Free energy of the spin-½ transverse-field Ising ferromagnet on the dice lattice with two types of bond at T = 3

The infinite dice lattice has sites A, B and C in each cell (x,y). With a bare letter meaning cell 0, the bonds of type 1 are the translates of A–B, A–B(−1,0), A–B(0,−1), B–C and B–C(−1,0); those of type 2 are the translates of B–C(0,−1). Each site has Pauli matrices X, Y, Z, and H is the sum of −XᵢXⱼ over bonds of type 1, −(1/4) XᵢXⱼ over bonds of type 2 and −2 Zᵢ over sites. Bound f = −T ln tr e^(−H/T) per site.

Bounds are rounded outwards (lower ones down, upper ones up). Gaps and their scale Δ come from the printed numbers, and Δ is rounded up.

Cover the lattice with copies of a tile of N sites. The product of their Gibbs states gives Nf ≤ −T ln tr e^(−H_tile/T) + ⟨cut bonds⟩ (Gibbs–Bogoliubov). For a lower bound, put bonds related by H's symmetries in one class, and divide each coupling in the tile by the share of its class that the tiles keep. H is then the mean of that tiling's symmetric images, and as f is concave in H, Nf is at least the scaled tile's free energy.

The tile 1 = A, 2 = B, 3 = C has these levels.
even number of ↓: on ↑↑↑, ↑↓↓, ↓↑↓, ↓↓↑, [−6, −1, 0, −1; −1, 2, −1, 0; 0, −1, 2, −1; −1, 0, −1, 2] gives −6.250, 0.727, 2, 3.523
odd number of ↓: on ↑↑↓, ↑↓↑, ↓↑↑, ↓↓↓, [−2, −1, 0, −1; −1, −2, −1, 0; 0, −1, −2, −1; −1, 0, −1, 6] gives −3.523, −2, −0.727, 6.250
With them unrounded, the trace is e^(2.08) + e^(1.17) + e^(2/3) + e^(0.24) + e^(−0.24) + … ≈ 16.22, and the cut bonds average zero, so f ≤ −2.7862. It lacks a class of bond, and so gives no lower bound.

These are the bounds from the tiles found to keep the most squared coupling, with times that leave out that search.
N | bonds kept | f ≥ | f ≤ | time
3 | 2 of 6 | – | −2.7862 | <0.01 s
6 | 6 of 12 | – | −2.8321 | <0.01 s
9 | 11 of 18 | −3.0508 | −2.8478 | 0.1 s

Now order the sites by y, then x, then letter. Give each a shield, a few earlier sites, and let h be its bonds to earlier sites plus its field. By strong subadditivity, f is at least the mean over sites of ⟨h⟩ − T[S(site and shield) − S(shield)]. Each term alone is at least −T ln λmax(R), where R is e^(−h/T) traced over the site.
A has the earlier neighbours B(−1,0), B(0,−1), and R has eigenvalues 2.461 (×2), 2.957 (×2). Its shield then grows by C(−1,0), C(0,−1).
B has the earlier neighbours A, C(−1,0), C(0,−1), and R has eigenvalues 2.469 (×4), 2.837 (×2), 3.094 (×2). Its shield then grows by B(1,−1).
C has the earlier neighbour B, and R = 2.582. Its shield then grows by C(1,−1), B(2,−1), B(1,−1).
So −ln(2.957 × 3.094 × 2.582) gives f ≥ −3.17. The Markov entropy decomposition instead minimizes that mean over density matrices that agree wherever their images under H's symmetries overlap, with shields grown to k sites. Its gap to the best tiling's f ≤ −2.8478 is given relative to Δ = 0.877, the most that the best lower bound lets f lie below −T ln 2.
k | unknown averages | f ≥ | gap/Δ | time
1 | 83 | −3.0594 | 24% | 0.2 s
2 | 93 | −3.0434 | 22% | 0.2 s
3 | 179 | −3.0085 | 18% | 0.2 s
4 | 681 | −2.9560 | 12% | 2 s

These are some uncertified averages in the density matrices that attain those bounds.
average | k = 1 | k = 2 | k = 4
⟨XX⟩ on A, B | 0.421 | 0.418 | 0.351
⟨XX⟩ on A, B(0,−1) | 0.422 | 0.420 | 0.340
⟨XX⟩ on B, C | 0.400 | 0.390 | 0.305
⟨XX⟩ on B, C(0,−1) | 0.394 | 0.241 | 0.206
⟨Z⟩ on A | 0.490 | 0.494 | 0.514
⟨Z⟩ on B | 0.448 | 0.443 | 0.484
⟨Z⟩ on C | 0.514 | 0.529 | 0.545
⟨XX⟩ on B(−1,0), B(0,−1) | 0.816 | 0.820 | 0.338
⟨XX⟩ on A, C(−1,0) | 0.750 | 0.737 | 0.181

With translations as the only lattice symmetry, k = 3 gives −3.0155. For comparison, the high-temperature series −T ln 2 − (91/32)T⁻¹ + (9899/3072)T⁻³ is no bound. It is set beside the bounds on f here.
T | k = 3 ≥ | tiles ≤ | series
12 | −8.583 | −8.529 | −8.553
6 | −4.672 | −4.573 | −4.618
3 | −3.009 | −2.847 | −2.908
3/2 | −2.498 | −2.282 | −1.981
3/4 | −2.417 | −2.171 | 3.327